CH₃ torsion in 1-methyl-2-pyridone: the A–E splitting

The CH₃ group of 1-methyl-2-pyridone (SMILES Cn1ccccc1=O) turns about its C–N bond. In cm⁻¹, on 2π-periodic functions,

H = −5.33 d²/dφ² + V, V = 326(1 − cos 3φ)/2 + 13(1 − cos 6φ)/2.

V was fitted to MP2/def2-TZVP energies along a relaxed scan, and F = 5.33 comes from the reduced moment of inertia; the rounded numbers define H.

H mixes the waves exp(imφ) only within a class of m modulo 3. Let E_A and E_E be the lowest levels for m ≡ 0 and m ≡ 1, and bound δ = E_E − E_A. All claims are about this model, not about experiment.

Bounds, including derived ones, are rounded outwards (lower ones down, upper ones up). Widths, ratios and the difference of two Ritz values come from the printed numbers.

With c = cos 3φ, V = 176 − 163c − 13c² ≥ 0. The positive function exp(bc) has local energy Hψ/ψ = V + 47.97(bc − b²(1 − c²)). At b = 1.26 that is 99.84283 − 102.5578c + 63.15717c², least at c = 0.812, so by Barta's inequality both levels are at least 58.20.

In plane waves the diagonal is 5.33m² + 169.5, and m is coupled to m ± 3 by −81.5 and to m ± 6 by −3.25. For E_E keep the 3 waves m = −2, 1, 4, whose diagonal entries are 190.82, 174.83, 254.78. The lowest eigenvector of this block is about (0.551, 0.755, 0.356), and gives E_E ≤ 77.0.

Since V ≥ 0 and E_E ≤ 77, on the omitted waves H − E_E is at least the diagonal matrix 5.33m² − 77, which is 56.25 at m = −5, 184.17 at m = 7, 264.12 at m = −8 and 456 at m = 10, and larger beyond. Eliminating them (a Schur complement) therefore takes at most Σₘ H_am H_mb/(5.33m² − 77) from the block, as a matrix in a and b. The corners lose 81.5²/56.25 + 3.25²/264.12 = 118.12 at m = −2 and 81.5²/184.17 + 3.25²/456 = 36.089 at m = 4; the off-diagonal entries beside them lose 4.71 and 1.44, and the diagonal loses 0.245 at m = 1. With 12.9 subtracted from its diagonal, the lowered block has the positive pivots 59.80, 37.40, 0.30. So E_E ≥ 12.9.

Keeping more waves of least |m| in each class gives:

waves | E_A | E_E | δ | width/final δ | time
1 | ≤ 169.5 | ≤ 174.9 | no bound | – | 1 ms
3 | [44.8, 74.5] | [12.9, 77.0] | [−62, 33] | 4100 | 7 ms
5 | [62.70, 63.62] | [62.4, 64.1] | [−1.3, 1.4] | 120 | 10 ms
7 | [62.984, 63.002] | [63.002, 63.040] | [0.000, 0.056] | 2.4 | 30 ms
9 | [62.98770, 62.98788] | [63.01068, 63.01113] | [0.02280, 0.02343] | 0.027 | 40 ms
11 | [62.9877252, 62.9877263] | [63.0107477, 63.0107508] | [0.0230214, 0.0230256] | 0.00018 | 60 ms
13 | [62.98772531, 62.98772532] | [63.01074804, 63.01074806] | [0.02302272, 0.02302275] | 1.3×10⁻⁶ | 90 ms

With 1 wave the omitted floor, 47.97 at |m| = 3, is not above the rounded upper bound 169.5, so E_A has no Schur bound. Barta's bound misses E_A by 4.8, or 210 times δ, and the Schur bound overtakes it with 5 waves. The two levels' brackets separate with 9 waves. The difference of two Ritz values is no bound: with 5 waves it is 0.48. For 1-methyl-2-pyridone the splitting is 690.20 to 690.21 MHz, 0.00432 of the free rotor's value 5.33 cm⁻¹.

Changing one thing at a time:

change | waves | E_A | δ | lower end/0.02302272
CD₃ (F = 2.72) | 15 | [45.904, 45.905] | [0.0002809, 0.0002810] | 0.0122
CT₃ (F = 1.85) | 19 | [38.179, 38.180] | [1.075×10⁻⁵, 1.076×10⁻⁵] | 0.000467
cos 6φ term dropped | 11 | [59.340, 59.341] | [0.0260545, 0.0260552] | 1.13
coefficient 326 lowered to 280 | 11 | [58.567, 58.568] | [0.04366, 0.04368] | 1.90
coefficient 326 raised to 370 | 13 | [66.937, 66.938] | [0.01290, 0.01291] | 0.560

Without the term in cos 6φ H is Mathieu's operator with q = 326/47.97 ≈ 6.79591. The deep-well formula 287.82·√(2/π)·q^(3/4)·exp(−4√q) gives 0.02862, which is 1.10 times the certified 0.0260545.

Gaps and ratios use the printed bounds unless stated. Intermediate decimals and uncertified values are each rounded from full precision. The final splitting is the row with 13 waves.